A sum of squares for eight Majorana fermions with five couplings

The γᵢ are Hermitian, with γᵢγⱼ + γⱼγᵢ = 2δᵢⱼ, and act on 16 states, of both fermion parities. A string is a Hermitian product such as iγ₁γ₂, and squares to 1. Enclose the lowest eigenvalue E₀ of
  (a) H = 3iγ₂γ₅ + 4iγ₃γ₈ + 2γ₁γ₂γ₄γ₆ − γ₂γ₃γ₅γ₆ − 2γ₃γ₄γ₇γ₈
  (b) H = −iγ₂γ₅ − 3iγ₃γ₈ + 3γ₁γ₂γ₄γ₆ + 3γ₂γ₃γ₅γ₆ + 3γ₃γ₄γ₇γ₈

Bounds are rounded outwards (lower ones down, upper ones up). Unless stated otherwise, percentages come from the rounded numbers as printed.

(a) Giving each term its own lowest eigenvalue, E₀ ≥ −12. The aim is to write the energy as a constant plus squares A†A, whose means cannot be negative. Take
  A₁ = iγ₂γ₅ + 5γ₃γ₄γ₇γ₈ − 4iγ₄γ₇ + γ₂γ₄γ₅γ₆γ₇γ₈
    A₁†A₁ = 43 + 10iγ₂γ₃γ₄γ₅γ₇γ₈ − 8γ₂γ₄γ₅γ₇ + 40iγ₃γ₈ − 10γ₂γ₃γ₅γ₆
  A₂ = 2 + 5γ₁γ₂γ₄γ₆ − 3iγ₁γ₄γ₅γ₆ + 2γ₁γ₂γ₃γ₆γ₇γ₈
    A₂†A₂ = 42 + 20γ₁γ₂γ₄γ₆ + 30iγ₂γ₅ − 20γ₃γ₄γ₇γ₈ − 12iγ₂γ₃γ₄γ₅γ₇γ₈
Let W = A₁†A₁ + A₂†A₂, and compare it with the energy term by term:
operator | coefficient in W | in 10H
iγ₂γ₅ | 30 | 30
iγ₃γ₈ | 40 | 40
γ₁γ₂γ₄γ₆ | 20 | 20
γ₂γ₃γ₅γ₆ | −10 | −10
γ₃γ₄γ₇γ₈ | −20 | −20
iγ₂γ₃γ₄γ₅γ₇γ₈ | 10 − 12 = −2 | 0
γ₂γ₄γ₅γ₇ | −8 | 0
1 | 43 + 42 = 85 | 0
So 10H = W − 85 + 2iγ₂γ₃γ₄γ₅γ₇γ₈ + 8γ₂γ₄γ₅γ₇. As ⟨W⟩ ≥ 0 and no string's mean exceeds 1 in size, E₀ ≥ (−85 − 2 − 8)/10 = −19/2 = −9.5.

For an upper bound, start from the uniform mixture with iγ₂γ₅ = iγ₃γ₈ = −1, iγ₄γ₇ = 1. With c = cos θ and s = sin θ, U = exp(iθG/2) has U†PU = cP + i·sPG if P anticommutes with G. Apply U in turn for
  G = γ₁γ₄γ₅γ₆, c₁ = 12/13, s₁ = −5/13
  G = γ₂γ₅γ₆γ₈, c₂ = 40/41, s₂ = −9/41
Only products of the fixed strings have nonzero means in the starting state, so ⟨iγ₂γ₅⟩ = −c₁ = −12/13, ⟨iγ₃γ₈⟩ = −c₂ = −40/41, ⟨γ₁γ₂γ₄γ₆⟩ = s₁ = −5/13, ⟨γ₂γ₃γ₅γ₆⟩ = −s₂ = 9/41, ⟨γ₃γ₄γ₇γ₈⟩ = c₁c₂ = 480/533. This gives ⟨H⟩ = 3·(−12/13) + 4·(−40/41) + 2·(−5/13) − 9/41 − 2·(480/533) = −123/13 ≤ −9.4615.

Hence −9.5 ≤ E₀ ≤ −9.4615, a gap of 0.41% of the trial energy's depth below the spectrum's mean (at 0). Numerically (uncertified) E₀ ≈ −9.4710, so the lower bound has 75% of the slack. Of the unrounded lower bound's slack in the ground state, in shares rounded to add up, the squares in turn hold 12%, 78%, and the leftover terms 10%.

(b) Term by term, E₀ ≥ −13. Take
  A₁ = iγ₂γ₅ + 4γ₂γ₃γ₅γ₆ − 3γ₁γ₃γ₄γ₅ + 3γ₂γ₄γ₅γ₆γ₇γ₈
    A₁†A₁ = 35 + 8iγ₃γ₆ + 24γ₁γ₂γ₄γ₆ + 24γ₃γ₄γ₇γ₈
  A₂ = 3 − iγ₂γ₅ + 4γ₂γ₃γ₅γ₆ − 3iγ₂γ₅γ₆γ₈
    A₂†A₂ = 35 − 6iγ₂γ₅ + 24γ₂γ₃γ₅γ₆ − 8iγ₃γ₆ − 24iγ₃γ₈
Let W = A₁†A₁ + A₂†A₂:
operator | in W | in 8H
iγ₂γ₅ | −6 | −8
iγ₃γ₈ | −24 | −24
γ₁γ₂γ₄γ₆ | 24 | 24
γ₂γ₃γ₅γ₆ | 24 | 24
γ₃γ₄γ₇γ₈ | 24 | 24
iγ₃γ₆ | 8 − 8 = 0 | 0
1 | 35 + 35 = 70 | 0
So 8H = W − 70 − 2iγ₂γ₅. Thus E₀ ≥ (−70 − 2)/8 = −9.

For an upper bound, start from the uniform mixture with iγ₂γ₅ = iγ₄γ₇ = iγ₃γ₈ = 1. Apply U in turn for
  G = γ₁γ₄γ₅γ₆, c₁ = 4/5, s₁ = 3/5
  G = γ₂γ₅γ₆γ₈, c₂ = 15/17, s₂ = −8/17
Then ⟨iγ₂γ₅⟩ = c₁ = 4/5, ⟨iγ₃γ₈⟩ = c₂ = 15/17, ⟨γ₁γ₂γ₄γ₆⟩ = −s₁ = −3/5, ⟨γ₂γ₃γ₅γ₆⟩ = s₂ = −8/17, ⟨γ₃γ₄γ₇γ₈⟩ = −c₁c₂ = −12/17. This gives ⟨H⟩ = −4/5 − 3·(15/17) + 3·(−3/5) + 3·(−8/17) + 3·(−12/17) = −746/85 ≤ −8.7764.

Hence −9 ≤ E₀ ≤ −8.7764, a gap of 2.5% of the trial energy's depth below the spectrum's mean (at 0). Numerically E₀ ≈ −8.8569, so the lower bound has 64% of the slack. The squares hold 21%, 32%, and the leftover terms 47%.